The monomer–dimer gas on the stacked triangular lattice with two types of bond

The infinite stacked triangular lattice has a site at each integer (r₁,r₂,r₃). Sites that differ by (1,0,0), (0,1,0) or (0,0,1) share a bond of type 1, and those that differ by (1,−1,0) share a bond of type 2. Dimers cover bonds, no two sharing a site, with activity z on type 1 and 2z on type 2, where z = 1/4. Bound the pressure p = lim (ln Z)/N per site.

Bounds are rounded outwards (lower ones down, upper ones up). Gaps and percentages come from the printed numbers.

By Heilmann–Lieb the matching polynomial's roots are real, with squares x ≤ 4×9 = 36, as a path continues along bonds of total weight at most 9. So p is the mean of g(x) = ½ ln(1 + (1/4)x), whose derivatives alternate in sign. By Godsil, ⟨xᵏ⟩ counts closed walks of length 2k on the tree of self-avoiding paths, each outward step weighted by its activity over z.

From any site, the paths of 1, 2, … steps weigh 10, 86, 718, 5894, 48078, and the closed walks of 2, 4, … steps 10, 10² + 6×9 + 2×2×8 = 186, 10³ + 2×10×86 + 6×9² + 2×2×8² + 718 = 4180, then 103130 and 2690580.
With two rings of 3 bonds per cell, of total weight 4, the mean first departs from that on the tree of all non-reversing paths at k = 3: 4204 − 6×4 = 4180.

For k = 0, 1, …, the moments mₖ = ⟨xᵏ⟩ begin 1, 10, 186, 4180, 103130, 2690580, 72855900, 2025931400. The means of (36 − x)xᵏ begin 26, 174, 2516, 47350, 1022100, 24004980.

A Gauss, Radau or Lobatto rule replaces the spectrum by a few weighted nodes with the same moments up to order K, fixing none, one or both ends of x's range as nodes. The others are the roots of a polynomial that is orthogonal under the weight which vanishes at those ends. The rule integrates a Hermite interpolant of g, whose remainder has one sign, so rules with a node at 0 give lower bounds and the others upper bounds.
K = 1: Lobatto gives (13/18) g(0) + (5/18) g(36), so p ≥ 0.319.
   Gauss gives g(10), so p ≤ 0.627.
K = 2: Radau gives (43/93) g(0) + (50/93) g(93/5), so p ≥ 0.465.
   Radau gives (338/381) g(87/13) + (43/381) g(36) ≈ 0.43613 + 0.12994, so p ≤ 0.567.
K = 3: Lobatto gives 0.3880 g(0) + 0.5586 g(1258/87) + 0.05339 g(36) ≈ 0 + 0.427 + 0.061, so p ≥ 0.488.
   Gauss, from the roots of 43x² − 1160x + 3602, gives 0.6760 g(3.580) + 0.3240 g(23.40) ≈ 0.216 + 0.312, so p ≤ 0.528.
K = 4: Radau, from the roots of 1801x² − 63455x + 427445, gives 0.2992 g(0) + 0.4877 g(9.072) + 0.2131 g(26.16) ≈ 0 + 0.289 + 0.215, so p ≥ 0.504.
   Radau, from the roots of 8785x² − 198329x + 477161, gives 0.6009 g(2.738) + 0.3720 g(19.84) + 0.02708 g(36) ≈ 0.157 + 0.332 + 0.031, so p ≤ 0.520.
K = 5: Lobatto, from the roots of 477161x² − 14678200x + 82395275, gives 0.2659 g(0) + 0.45901 g(7.388) + 0.26083 g(23.37) + 0.014235 g(36) ≈ 0 + 0.2401 + 0.2508 + 0.0164, so p ≥ 0.5073.
   Gauss, from the roots of 127881x³ − 5560250x² + 58800445x − 88340530, gives 0.49182 g(1.7942) + 0.3590 g(13.81) + 0.14922 g(27.872) ≈ 0.09113 + 0.26808 + 0.15485, so p ≤ 0.5141.

Gaps are relative to the last row's midpoint, p ≈ 0.511.
K | p ≥ | p ≤ | gap/p
6 | 0.5098 | 0.5128 | 0.59%
7 | 0.5103 | 0.5117 | 0.27%
8 | 0.51085 | 0.51144 | 0.12%
9 | 0.51096 | 0.51123 | 0.053%
These rules and 9 exact moments took 1 s. The Mayer series begins 5/4 − 93/32 + 1045/96 − 51565/1024 ≈ −41.13, with growing terms. Over a range of z, K = 8 gives:
z | p ≥ | p ≤
1/16 | 0.213038 | 0.213040
1/8 | 0.341184 | 0.341235
1/4 | 0.51085 | 0.51144
1/2 | 0.7183 | 0.7220
1 | 0.955 | 0.970
5/2 | 1.300 | 1.346

The covered share of the sites is ρ = ⟨zx/(1 + zx)⟩. Its derivatives in x alternate too, and the rules without the top node are Padé approximants. These are the first few.
ρ ≤ 10z/(1 + 10z) ≤ 0.7143
ρ ≥ 50z/(5 + 93z) ≥ 0.4424
ρ ≤ (430z + 3602z²)/(43 + 1160z + 3602z²) ≤ 0.5960
ρ ≥ (18010z + 299564z²)/(1801 + 63455z + 427445z²) ≥ 0.5233
ρ ≤ (1278810z + 31816634z² + 88340530z³)/(127881 + 5560250z + 58800445z² + 88340530z³) ≤ 0.5612
K = 9 gives 0.5477 ≤ ρ ≤ 0.5496. The Bethe approximation, which ignores rings, gives p ≈ 0.51175, and that lies 0.10% of p above the upper bound.